Using the spin of an open shell in a 2-RDM bound: 9 electrons in 7 orbitals of FeF(CO)₃

FeF(CO)₃, square planar at the metal. It lies in the yz plane. Bond lengths in Å: C5–O6 1.15. We keep 9 electrons in 7 localized ROHF/6-31G orbitals of the doublet, and freeze the other 68. Filled in the mean field: 1 = π(C5–O6), 2 = πx(C5–O6), 3 = dyz(Fe), 4 = dxy(Fe). Half filled: 5 = d(Fe). Empty: 6 = πx*(C5–O6), 7 = π*(C5–O6).

H = Σ h_pq E_pq + ½ Σ (pq|rs)(E_pq E_rs − δ_qr E_ps), where E_pq = a_p†a_q + b_p†b_q, and a and b annihilate up and down electrons. Our bounds are for this finite model, defined by these rounded integrals, with h_pq = h_qp, (pq|rs) = (qp|rs) = (rs|pq) and all others zero. Repulsion integrals under 3 were replaced by their mean field. All energies are in millihartree.
h11 = −3431, h22 = −3430, h33 = −3997, h44 = −4074, h55 = −4085, h66 = −3061, h77 = −3028, h13 = 27, h17 = 93, h24 = 29, h26 = 94, h37 = 201, h46 = 239, h57 = −12
(11|11) = 639, (11|22) = 581, (11|33) = 201, (11|44) = 202, (11|55) = 193, (11|66) = 477, (11|77) = 511, (22|22) = 632, (22|33) = 201, (22|44) = 205, (22|55) = 194, (22|66) = 510, (22|77) = 477, (33|33) = 717, (33|44) = 682, (33|55) = 697, (33|66) = 281, (33|77) = 281, (44|44) = 754, (44|55) = 746, (44|66) = 292, (44|77) = 280, (55|55) = 821, (55|66) = 278, (55|77) = 268, (66|66) = 548, (66|77) = 507, (77|77) = 556
(12|12) = 27, (13|13) = 4, (16|16) = 13, (17|17) = 141, (24|24) = 5, (26|26) = 143, (27|27) = 13, (34|34) = 26, (35|35) = 29, (37|37) = 31, (45|45) = 21, (46|46) = 40, (67|67) = 23
(11|13) = −5, (11|17) = −119, (11|24) = −6, (11|26) = −104, (11|37) = 48, (11|46) = 49, (22|13) = −4, (22|17) = −99, (22|24) = −7, (22|26) = −119, (22|37) = 43, (22|46) = 54, (33|13) = −13, (33|17) = 46, (33|24) = −11, (33|26) = 45, (33|37) = −97, (33|46) = −100, (33|57) = 3, (44|13) = −12, (44|17) = 44, (44|24) = −13, (44|26) = 48, (44|37) = −90, (44|46) = −115, (44|57) = 3, (55|13) = −13, (55|17) = 42, (55|24) = −14, (55|26) = 45, (55|37) = −96, (55|46) = −117, (55|57) = 4, (66|13) = 9, (66|17) = 14, (66|24) = 12, (66|26) = 21, (66|37) = 38, (66|46) = 49, (77|13) = 12, (77|17) = 26, (77|24) = 11, (77|26) = 16, (77|37) = 47, (77|46) = 44
(12|16) = −9, (12|27) = −8, (12|47) = 3, (12|67) = 17, (13|17) = 18, (13|24) = 3, (13|26) = 14, (13|37) = 6, (13|46) = 6, (16|27) = 13, (16|67) = 4, (17|24) = 17, (17|26) = 115, (24|26) = 21, (24|37) = 6, (24|46) = 7, (27|67) = 4, (34|36) = −6, (34|47) = −5, (34|67) = 3, (35|57) = −7, (36|67) = 4, (37|46) = 31, (45|56) = −5, (47|67) = 4

How cheaply can we narrow the window on the energy E of the lowest doublet, and how much comes from its spin alone? The variational 2-RDM (two-electron reduced density matrix) lower bound, or bootstrap, is a semidefinite program. Its unknowns are the one- and two-body moments (expectation values), and it minimizes ⟨H⟩ under conditions that the true state meets. The moments that it finds, the minimizer, need not be those of any state. They can be taken real, and averaged over spin rotations and the changes of orbitals' signs that leave H unchanged. For an open shell, averaging over rotations makes the program smaller but the bound weaker. We start with the sum rules ⟨N⟩ = 9, ⟨E_pq N⟩ = 9⟨E_pq⟩ and ⟨S²⟩ = ¾, and with ⟨O†O⟩ ≥ 0 for every O that removes two electrons (the P condition), adds two (Q) or moves one (G). Our plan from the start is to take the state with Sz = S in place of the average over rotations. In the first step we compare that with some cheap conditions, and then we set a target for the gap. At each later step we try further conditions, going on to larger ones, up to a limit, if none gains much. We shortlist them by their results, and from that list keep the cheapest that meets the target, or else the cheapest that gains at least two thirds as much as the best.

For orbital 1, say, α1 = a1†a1, β1 = b1†b1, α1′ = 1 − α1, n1 = E11, m1 = 2 − n1, q1 = n1 − 1, S1 is its spin, and z1, s1 and d1 project on zero, single and double occupation. A configuration lists the number of electrons in each orbital. The upper bound comes from a truncated configuration-interaction (CI) trial state, here CI in the configurations 2222100, 1122111, 2022120, 0222102, 2211111, 1222101, 2122110, 2212101, 1022121, 0122112, 2220120 and 2221110, at −19503.23. Its main configurations, with their weights rounded down, are 2222100 94.3%, 1122111 2.2%, 2022120 1.2%, 0222102 1.2%, 2211111 0.17%, 1222101 0.16%. We build several such states with the help of full CI, which is affordable here, and pick one with a small error. Full CI also guides the search, by showing how much is left to gain. Numbers are computed in floating point unless they are called proved. Proved bounds are rounded outwards. Unproved energies and gains can be off by 1 in their last digit, as we round them so that they add up. Working uses the printed numbers, an expectation value given without working uses the unrounded moments, and a 0 may be a small number rounded.

Step 1. P, Q and G give −19522.32, which leaves a gap of 19.09. We show a few of the moments, rounded, in units of 10⁻³. We mostly pick ones that differ a lot from the trial state's, or that a test below depends on.
moment | meaning | trial state | minimizer
m4 | holes in dxy(Fe) | 4 | 97
s5 | d(Fe) singly occupied | 1000 | 921
m4n6 | holes in dxy(Fe) times electrons in πx*(C5–O6) | 5 | 111
S1·S5 | spin correlation of π(C5–O6) and d(Fe) | 0 | 3
S2·S5 | spin correlation of πx(C5–O6) and d(Fe) | 0 | 7
S4·S6 | spin correlation of dxy(Fe) and πx*(C5–O6) | −1 | −36
E64 | an electron from dxy(Fe) to πx*(C5–O6) | 16 | 101
Against the trial state, the minimizer changes the terms of H that move no electrons by +33.3. Among the others, it saves most on moving an electron from dxy(Fe) to πx*(C5–O6) (−15.4), then two electrons from dyz(Fe) and dxy(Fe) to πx*(C5–O6) and π*(C5–O6) (−12.3), then an electron from dyz(Fe) to π*(C5–O6) (−9.8).

In this step we search separately for inequalities that involve the total spin, and reserve up to two numbered tests for them, even if other kinds of test promise more. To find the other numbered tests, we scan thousands of simple inequalities and equations at the minimizer, and pick a few that it breaks, favouring short ones with a large estimated gain. For contrast, we sometimes add one that it meets.

(1) While d(Fe) holds one electron, the other orbitals have spin 0 or 1, to make ½ in all. Then S5·S = ½(S² + S5² − (S − S5)²) is ¾ or −¼. So S5·S ≤ ¾ s5.
⟨S5·S⟩ = ⟨¾ s5 + S1·S5 + S2·S5 + S3·S5 + S4·S5 + S5·S6 + S5·S7⟩ = ¾(921) + 3 + 7 + 1 + 3 + (−4) + 2 ≈ 703
⟨¾ s5 − S5·S⟩ = ¾(921) − 703 = −12.25, which is impossible. The trial state gives 0.8.

(2) An odd number of electrons in πx(C5–O6), dxy(Fe) and πx*(C5–O6) leaves a net spin. With Y = m2 + m4 − n6 − 1 and T = S2 + S4 + S6, Y + 2Tz is odd, so its square is at least 1, and averaging over rotations gives 3Y² + 4T² ≥ 3.
⟨Y²⟩ = ⟨1 − m2 − m4 + 3 n6 + 2 z2 + 2 z4 + 2 d6 + 2 m2m4 − 2 m2n6 − 2 m4n6⟩ = 1000 − 65 − 97 + 3(108) + 2(20) + 2(13) + 2(28) + 2(40) − 2(110) − 2(111) = 922
⟨T²⟩ = ⟨¾ s2 + ¾ s4 + ¾ s6 + 2 S2·S4 + 2 S2·S6 + 2 S4·S6⟩ = ¾(25) + ¾(72) + ¾(52) + 2(2) + 2(−14) + 2(−36) = 15.75
⟨3Y² + 4T² − 3⟩ = 3(922) + 4(15.75) − 3000 = −171, which is impossible. The trial state gives 9.8.

(3) X = m2 + m4 − n6, or 4 less the electrons in πx(C5–O6), dxy(Fe) and πx*(C5–O6), takes integer values, so X² ≥ X.
⟨X⟩ = ⟨m2 + m4 − n6⟩ = 65 + 97 − 108 = 54
⟨X²⟩ = ⟨m2 + m4 + n6 + 2 z2 + 2 z4 + 2 d6 + 2 m2m4 − 2 m2n6 − 2 m4n6⟩ = 65 + 97 + 108 + 2(20) + 2(13) + 2(28) + 2(40) − 2(110) − 2(111) = 30
⟨½X(X − 1)⟩ = ½(30) − ½(54) = −12, which is impossible. The trial state gives 0.

Erdahl's T1 condition is ⟨O†O + OO†⟩ ≥ 0 for any sum O of products of three annihilators. The three-body terms cancel. T2 is like T1, but for products of a creator followed by two annihilators. Three sets in braces give the orbitals for each of O's three factors. Doublet or quartet limits O to that spin. We can ask that a few orbitals have a positive reduced density matrix, with only the electron numbers and spins that the other orbitals can complete. Its higher moments are new unknowns, shared with any other condition on those orbitals.
A condition's cost is its number of Lagrange multipliers: one for an equation or inequality, and r(r + 1)/2 for each spin block with r rows, which makes 3724 for P, Q and G. Its least eigenvalue is that of its matrix at the current minimizer, in the moments' units, with a row for each distinct product of operators. Its gain is the rise in the bound when we add it and solve again. A density matrix has a row for each allowed state. Higher moments are chosen to make the least eigenvalue as large as possible, even where kept conditions share them.
Instead of averaging over rotations, we can take the member |ψ⟩ of the multiplet with Sz = S. Its up and down moments are then separate unknowns, the sum rules say that N↑ − 5, N↓ − 4 and S₊ = Σ a_p†b_p annihilate it, and each block has one change in Sz instead of one spin.
To search for good orbitals for a type of condition, we estimate the gains of many choices, solve with up to three of the most promising, and list the best. Other candidates may just take the orbitals of a numbered test. In all we solve with 12 conditions, and list 10.
condition | cost | least eigenvalue | gain
(2) alone | 1 | – | 0.26
(1) alone | 1 | – | 0.12
(1) for every choice of orbitals | 7 | – | 0.12
(3) for every choice of orbitals | 35 | – | 0.11
density matrix of {2,4,6} | 104 | −0.60 | 1.36
quartet T1 | 630 | −7.3 | 0.68
density matrix of {2,4,5,6} | 847 | −0.28 | 2.49
T2 on {1,3,4,5,6,7}†{2,6}{4,6} | 1074 | −9.8 | 1.51
quartet T2 on {1,3,4,6,7}†{1,2,7}{2,3,4,6,7} | 1830 | −8.6 | 2.59
P, Q and G for Sz = S | 10675 | – | 3.60
Taking Sz = S gains most in this table, but we put a low cap on the others' cost. Adding all of T1 instead would gain 6.45 at a cost of 6958. As planned, we take Sz = S from now on, and the gap falls to 15.49. We set a target of 5.

Step 2. The unit is now 10⁻⁴.
moment | meaning | trial state | minimizer
m4 | holes in dxy(Fe) | 37 | 709
m4q5 | holes in dxy(Fe) times excess electrons in d(Fe) | 0 | 588
α4 − β4 | spin density of dxy(Fe) | 6 | 263
α5 − β5 | spin density of d(Fe) | 9989 | 9441
E73E64 | electrons from dyz(Fe) to π*(C5–O6) and from dxy(Fe) to πx*(C5–O6) | −815 | −2528

(4) An orbital that is empty or doubly occupied acts as a spin ½ (Anderson's pseudospin), which adding a pair flips. W = ¼[(n2 − 1)(n4 − 1) + (E24² + E42²)] is a product of the pseudospins of πx(C5–O6) and dxy(Fe). It is ¼ or −¾ if neither is singly occupied, and otherwise 0. So W ≤ ¼(1 − s4).
⟨¼(1 − s4) − W⟩ = ⟨¼ α2′ + ¼ β2′ − ¼ α2′α4′ − ¼ β2′α4′ − ¼ α2′β4′ − ¼ β2′β4′ + ½ α4′β4′ − a4†b4†b2a2⟩ = ¼(311) + ¼(337) − ¼(19) − ¼(111) − ¼(65) − ¼(146) + ½(88) − 97 = 23.75, so it holds. The trial state gives 105.

(5) X = m3 + m4 − q5, or 5 less the electrons in dyz(Fe), dxy(Fe) and d(Fe), takes integer values, so X² ≥ X.
⟨X⟩ = ⟨m3 + m4 − q5⟩ = 341 + 709 − 497 = 553
⟨X²⟩ = ⟨1 + 3 α3′ + 3 β3′ + 3 α4′ + 3 β4′ − α5 − β5 + 2 α3′β3′ + 2 α3′α4′ + 2 β3′α4′ + 2 α3′β4′ + 2 β3′β4′ − 2 α3′α5 − 2 β3′α5 − 2 α3′β5 − 2 β3′β5 + 2 α4′β4′ − 2 α4′α5 − 2 β4′α5 − 2 α4′β5 − 2 β4′β5 + 2 α5β5⟩ = 10000 + 3(113) + 3(228) + 3(223) + 3(486) − 9969 − 528 + 2(26) + 2(30) + 2(48) + 2(44) + 2(90) − 2(113) − 2(216) − 2(107) − 2(204) + 2(88) − 2(223) − 2(478) − 2(201) − 2(395) + 2(497) = 425
⟨½X(X − 1)⟩ = ½(425) − ½(553) = −64, which is impossible. The trial state gives 24.9.

(6) In a doublet, the spins of dxy(Fe) and d(Fe) are correlated equally along every axis, since S4·S5 − 3 S4z S5z has spin 2, which can't couple ½ to ½.
⟨S4·S5 − 3 S4z S5z⟩ = ⟨½ α4′α5 − ½ β4′α5 − ½ α4′β5 − a4†b5†b4a5 + ½ β4′β5⟩ = ½(223) − ½(478) − ½(201) − (−8) + ½(395) = −22.5, which is impossible.

Braces limit O to some orbitals. Spin-resolved P, Q and G count only the part of O|ψ⟩ whose spin equals its Sz = M ≥ 0. With O′ = [S₊, O] and O″ = [S₊, O′], its squared norm is ⟨O†O⟩ − ⟨O′†O′⟩/(2M + 2) + ⟨O″†O″⟩/(2(2M + 2)(2M + 3)). The quadrupole sum rules say that all two-body operators of spin 2 have zero expectation in a doublet.
We solve with 19 conditions, and list 12. From a long list like this one we also drop some at random, but never the best of all.
condition | cost | least eigenvalue | gain
(5) for every choice of orbitals | 35 | – | 0.80
density matrix of {2,4,6} | 218 | – | 1.04
density matrix of {3,4,5} | 218 | – | 0.83
quadrupole sum rules | 231 | – | 0.84
T2 on {2,4,6} | 1422 | −105 | 0.59
spin-resolved P | 1456 | −1.2 | 0.00
spin-resolved Q | 1456 | −36 | 0.13
T2 on {1,2,4,6}†{1,2}{6,7} | 2624 | −83 | 1.86
T1 on {1,2,4,6,7} | 2660 | −103 | 2.54
T2 on {1,2,3,4,6,7}†{1,2}{6,7} | 5856 | −84 | 2.23
spin-resolved G | 6076 | −57 | 0.57
T1 on {2,4,6}{1,2,6,7}{1,2,3,4,7} | 6386 | −120 | 4.79
We keep T1 on {2,4,6}{1,2,6,7}{1,2,3,4,7}, and the gap falls to 10.70.

Step 3.
moment | meaning | trial state | minimizer
m4 | holes in dxy(Fe) | 37 | 418
m3q5 | holes in dyz(Fe) times excess electrons in d(Fe) | 0 | 190
α4 − β4 | spin density of dxy(Fe) | 6 | 215
α5 − β5 | spin density of d(Fe) | 9989 | 9669
E73E64 | electrons from dyz(Fe) to π*(C5–O6) and from dxy(Fe) to πx*(C5–O6) | −815 | −1966

(7) X = α5 + β5 − α3′ − β3′ − β4′ takes integer values, so X(X − 1) ≥ 0.
⟨½X(X − 1)⟩ = ⟨α3′ + β3′ + β4′ + α3′β3′ + α3′β4′ + β3′β4′ − α3′α5 − β3′α5 − α3′β5 − β3′β5 − β4′α5 − β4′β5 + α5β5⟩ = 79 + 151 + 317 + 28 + 32 + 59 − 79 − 141 − 73 − 127 − 307 − 234 + 275 = −20, which is impossible. The trial state gives 9.7.

(8) In a doublet, the spins of π(C5–O6) and πx*(C5–O6) are correlated equally along every axis, since S1·S6 − 3 S1z S6z has spin 2, which can't couple ½ to ½.
⟨S1·S6 − 3 S1z S6z⟩ = ⟨½ α1′α6 − ½ β1′α6 − ½ α1′β6 − a1†b6†b1a6 + ½ β1′β6⟩ = ½(70) − ½(149) − ½(124) − (−25) + ½(111) = −21, which is impossible.

T2′ extends T2 by letting each of its two squares add its own single annihilators, on any of the same orbitals, to O.
We solve with 15 conditions, and list 12.
condition | cost | least eigenvalue | gain
(7) for every choice of orbitals | 105 | – | 0.16
density matrix of {1,3,7} | 218 | – | 0.28
density matrix of {3,4,5} | 218 | – | 0.16
quadrupole sum rules | 231 | – | 0.59
T2 on {1,3,7} | 1422 | −31 | 0.10
spin-resolved P | 1456 | −0.26 | 0.00
spin-resolved Q | 1456 | −11 | 0.05
T2′ on {4,5,6} | 1896 | −5.8 | 0.11
spin-resolved G | 6076 | −38 | 0.24
T1 on {1,2,3,4,6,7} | 8610 | −26 | 0.39
T2′ on {1,2,6,7} | 9912 | −15 | 1.93
T2 on {1,3,4,6,7}†{1,7}{2,3,6,7} | 13470 | −34 | 0.51
We keep T2′ on {1,2,6,7}, and the gap falls to 8.77.

Step 4.
moment | meaning | trial state | minimizer
q5 | excess electrons in d(Fe) | 0 | 275
s5 | d(Fe) singly occupied | 10000 | 9725
α4 − β4 | spin density of dxy(Fe) | 6 | 114
α5 − β5 | spin density of d(Fe) | 9989 | 9673
E73E64 | electrons from dyz(Fe) to π*(C5–O6) and from dxy(Fe) to πx*(C5–O6) | −815 | −1922
Against the trial state, the minimizer changes the terms of H that move no electrons by +17.6. Among the others, it saves most on moving two electrons from dyz(Fe) and dxy(Fe) to πx*(C5–O6) and π*(C5–O6) (−6.9), then an electron from dxy(Fe) to πx*(C5–O6) (−6.6), then an electron from dyz(Fe) to π*(C5–O6) (−4.9).

We solve with 13 conditions, and list 11.
condition | cost | least eigenvalue | gain
density matrix of {4,5,6} | 218 | – | 0.09
quadrupole sum rules | 231 | – | 0.14
spin-resolved Q | 1456 | −5.4 | 0.04
spin-resolved P | 1456 | −0.62 | 0.00
T2′ on {1,2,6,7}†{4}{1,2,6,7} | 3694 | −25 | 0.05
spin-resolved G | 6076 | −17 | 0.13
T2 on {2,4,5,6} | 8432 | −22 | 0.07
T2′ on {3,4,5,6} | 9912 | −7.9 | 0.38
T2′ on {3,4,5}†{3,4,6,7}{3,4,5,6,7} | 13586 | −39 | 2.83
all of T1 | 23016 | −61 | 0.20
T2′ on {3,4,5,6,7} | 36960 | −54 | 3.59
We keep T2′ on {3,4,5}†{3,4,6,7}{3,4,5,6,7}, and the gap falls to 5.94.

Step 5.
moment | meaning | trial state | minimizer
m4 | holes in dxy(Fe) | 37 | 350
s5 | d(Fe) singly occupied | 10000 | 9745
α4 − β4 | spin density of dxy(Fe) | 6 | 175
α5 − β5 | spin density of d(Fe) | 9989 | 9713
E64 | an electron from dxy(Fe) to πx*(C5–O6) | 157 | 464

We solve with 9 conditions, and list 8.
condition | cost | least eigenvalue | gain
density matrix of {2,4,6} | 218 | – | 0.16
quadrupole sum rules | 231 | – | 0.15
spin-resolved P | 1456 | −9.5 | 0.00
spin-resolved Q | 1456 | −5.9 | 0.02
spin-resolved G | 6076 | −7.4 | 0.06
T2 on {1,2,4,6} | 8432 | −26 | 0.06
T2 on {1,2,3,4,6,7}†{1,6,7}{1,2,4,7} | 33420 | −25 | 0.29
T2′ on {3,4,5,6,7} | 36960 | −2.3 | 0.76
We keep T2′ on {3,4,5,6,7}, and the gap falls to 5.18.

Step 6.
moment | meaning | trial state | minimizer
m4 | holes in dxy(Fe) | 37 | 295
s5 | d(Fe) singly occupied | 10000 | 9803
α4 − β4 | spin density of dxy(Fe) | 6 | 147
α5 − β5 | spin density of d(Fe) | 9989 | 9771
E64 | an electron from dxy(Fe) to πx*(C5–O6) | 157 | 405

condition | cost | least eigenvalue | gain
quadrupole sum rules | 231 | – | 0.14
spin-resolved Q | 1456 | −4.9 | 0.02
spin-resolved P | 1456 | −1.6 | 0.00
spin-resolved G | 6076 | −9.8 | 0.03
all of T1 | 23016 | −30 | 0.19
T2 on {1,2,3,4,6,7}†{1,6,7}{1,2,4,7} | 33420 | −29 | 0.28
T2 on {1,2,3,4,5,6,7}†{1,2,6}{4,6,7} | 33992 | −21 | 0.29
T2′ on {1,2,4,6,7} | 36960 | −61 | 0.70
We keep all of T1, and the gap falls to 4.99.

That meets the target. All three spin-resolved conditions and the quadrupole sum rules, in place of our additions, would leave 13.69. Leaving out each addition in turn would lose 0.00, 0.83, 0.00, 0.70 and 0.19. So T2′ on {3,4,5}†{3,4,6,7}{3,4,5,6,7}, the costliest that the target can spare, could now be dropped, which would save 13586 and leave a gap of 4.99. For comparison, P, Q and G for Sz = S would leave 9.81 with all of T1 at a cost of 23016, or 3.52 with all of T2′ at a cost of 276276.

For the conditions that we kept, the Lagrange multipliers write H as a constant plus terms with nonnegative expectation values (a sum-of-squares certificate, too long to print). Rounding them and the trial state, checking in exact arithmetic and rounding the result outwards proves −19508.22 ≤ E ≤ −19503.22.
Evaluating the certificate in the trial state shows where the remaining gap is, rounded so as to add up: 0.47 in Q, 1.27 in G, 0.63 in T2′ on {1,2,6,7}, 2.02 in T2′ on {3,4,5,6,7} and 0.60 in all of T1. The other conditions have under 0.01 each. Full CI gives −19505.57, so 2.34 of the gap is the trial state's own error.